Is there a gap in a qutrit chain with the moves 01 ↔ 20 and 11 ↔ 12 ↔ 21?

Each site of an infinite chain has the states |0⟩, |1⟩, |2⟩, and H = Σhᵢ, where hᵢ acts on 2 consecutive sites as P₁ + P₂ + (1/2)P₃, with orthogonal projectors on
P₁: 2|01⟩ − |20⟩
P₂: |11⟩ − 3|12⟩ + 2|21⟩
P₃: the span of |02⟩, |10⟩, |22⟩
Bound Δ, the infimum of the positive spectrum over all finite defects and domain walls between zero-energy states.

All bounds are rounded outwards (lower ones down, upper ones up). The percentage width comes from the printed bounds, as does the percentage after “at least”, which is rounded down.

The moves conserve the count N(1) + N(2). Up to period 3, the repeating pattern on which no term acts is 0.

Upper bounds. H maps a finite defect in such patterns only to other shapes and positions of it, and any positive level among these is at least Δ. A search of hundreds of defects for low levels gave these examples:
- …000 102 000…, …000 2002 000…, …000 1001 000… and …000 20001 000… form a closed class, which stays in place. On it 5H = [[10,−2,−2,0], [−2,7,0,−2], [−2,0,13,−2], [0,−2,−2,10]]. Here the lowest level is 1.
- …000 1 000… and …000 2 000… form a closed class, which stays in place. On it 10H = [[13,−4], [−4,7]]. Here the lowest level is 1/2.

On 3 sites, h₁+h₂ splits the strings on which it acts into connected classes:
001 020: [[8,−4], [−4,7]]/10, characteristic polynomial 10x² − 15x + 4, eigenvalues (15 − √65)/20, (15 + √65)/20
002 (and 1 more with this spectrum): 1/2
010 200: [[13,−4], [−4,2]]/10, characteristic polynomial 10x² − 15x + 1, eigenvalues (15 − √185)/20, (15 + √185)/20
011 012 021 201 202 220: [[61,−15,10,−28,0,0], [−15,101,−30,0,−28,0], [10,−30,55,0,0,0], [−28,0,0,70,0,−28], [0,−28,0,0,49,0], [0,0,0,−28,0,49]]/70, characteristic polynomial 7000x⁶ − 38500x⁵ + 81730x⁴ − 85355x³ + 46238x² − 12313x + 1262, eigenvalues 0.294, 0.408, 0.688, 0.818, …
022 (and 2 more with this spectrum): 1
101 110 120 210: [[91,0,−28,0], [0,40,−15,10], [−28,−15,59,−30], [0,10,−30,55]]/70, characteristic polynomial (2x − 1)(280x³ − 840x² + 712x − 141), eigenvalues 0.284, 1/2, 1.09, 1.63
111 112 121 122 211 212 221: [[2,−3,−1,0,2,0,0], [−3,10,−6,−3,0,2,0], [−1,−6,13,0,−6,0,0], [0,−3,0,16,0,−6,0], [2,0,−6,0,5,−3,2], [0,2,0,−6,−3,13,−6], [0,0,0,0,2,−6,11]]/14, eigenvalues 0, 0.0181, 0.316, 0.630, 0.961, …

Lower bounds. Let εₘ be the least nonzero level of m consecutive terms with open ends. Terms more than 1 apart commute, so their products are ≥ 0, and ‖h‖ ≤ 1. Squaring the block and adding its translates, as Knabe did, then gives Δ ≥ (mεₘ − 1)/(m − 1), which no length below makes positive. More flexibly, a semidefinite program makes Σᵢⱼhᵢhⱼ/(m − |i − j|) − γΣhᵢ/m + Y⊗1 − 1⊗Y ≥ 0 on the block, where Y acts on the excited states of m − 1 terms, within each class of strings that they connect. Over all translates Y cancels and only distant products are missing, so H² ≥ γH and Δ ≥ γ.
m | largest matrix | εₘ ≥ | in the class of | unknowns in Y | γ | seconds
2 | 7 | 0.0181 | 111 | 5 | fails (≈ −0.68) | 0.03
3 | 16 | 0.00410 | 1111 | 63 | 0.0372 | 0.1
4 | 48 | 0.0166 | 11111 | 450 | 0.133 | 0.5
5 | 128 | 0.0354 | 111111 | 3160 | 0.179 | 8
6 | 320 | 0.0566 | 1111111 | – | not run | 0.3

What mattered at m = 4. Each version of that inequality is limited by a worst block state (uncertified), whose products at distance 0, 1, … add up to about the best γ, in units of its energy. With Y = 0 it has 6, 18, 39, 37% of its energy on successive terms, whereas Y forces equal shares.
version | % of its energy in the leading parts of h | products by distance | γ
Y = 0 | P₂: 60, P₃: 40 | 0.800, −1.058, 0.037, 0.004 | none
no products beyond distance 1 | P₂: 63, P₃: 37 | 0.817, −0.830 | none
full | P₂: 74, P₃: 26 | 0.873, −0.858, 0.086, 0.033 | 0.133

So 0.179 ≤ Δ ≤ 1/2, a width of 64% of the upper bound. The level ε₆ ≤ 0.0567, with 5, 7, 12, 24, 31, 21% of its energy on successive terms, lies at least 68% below Δ: the ends put it inside the bulk gap.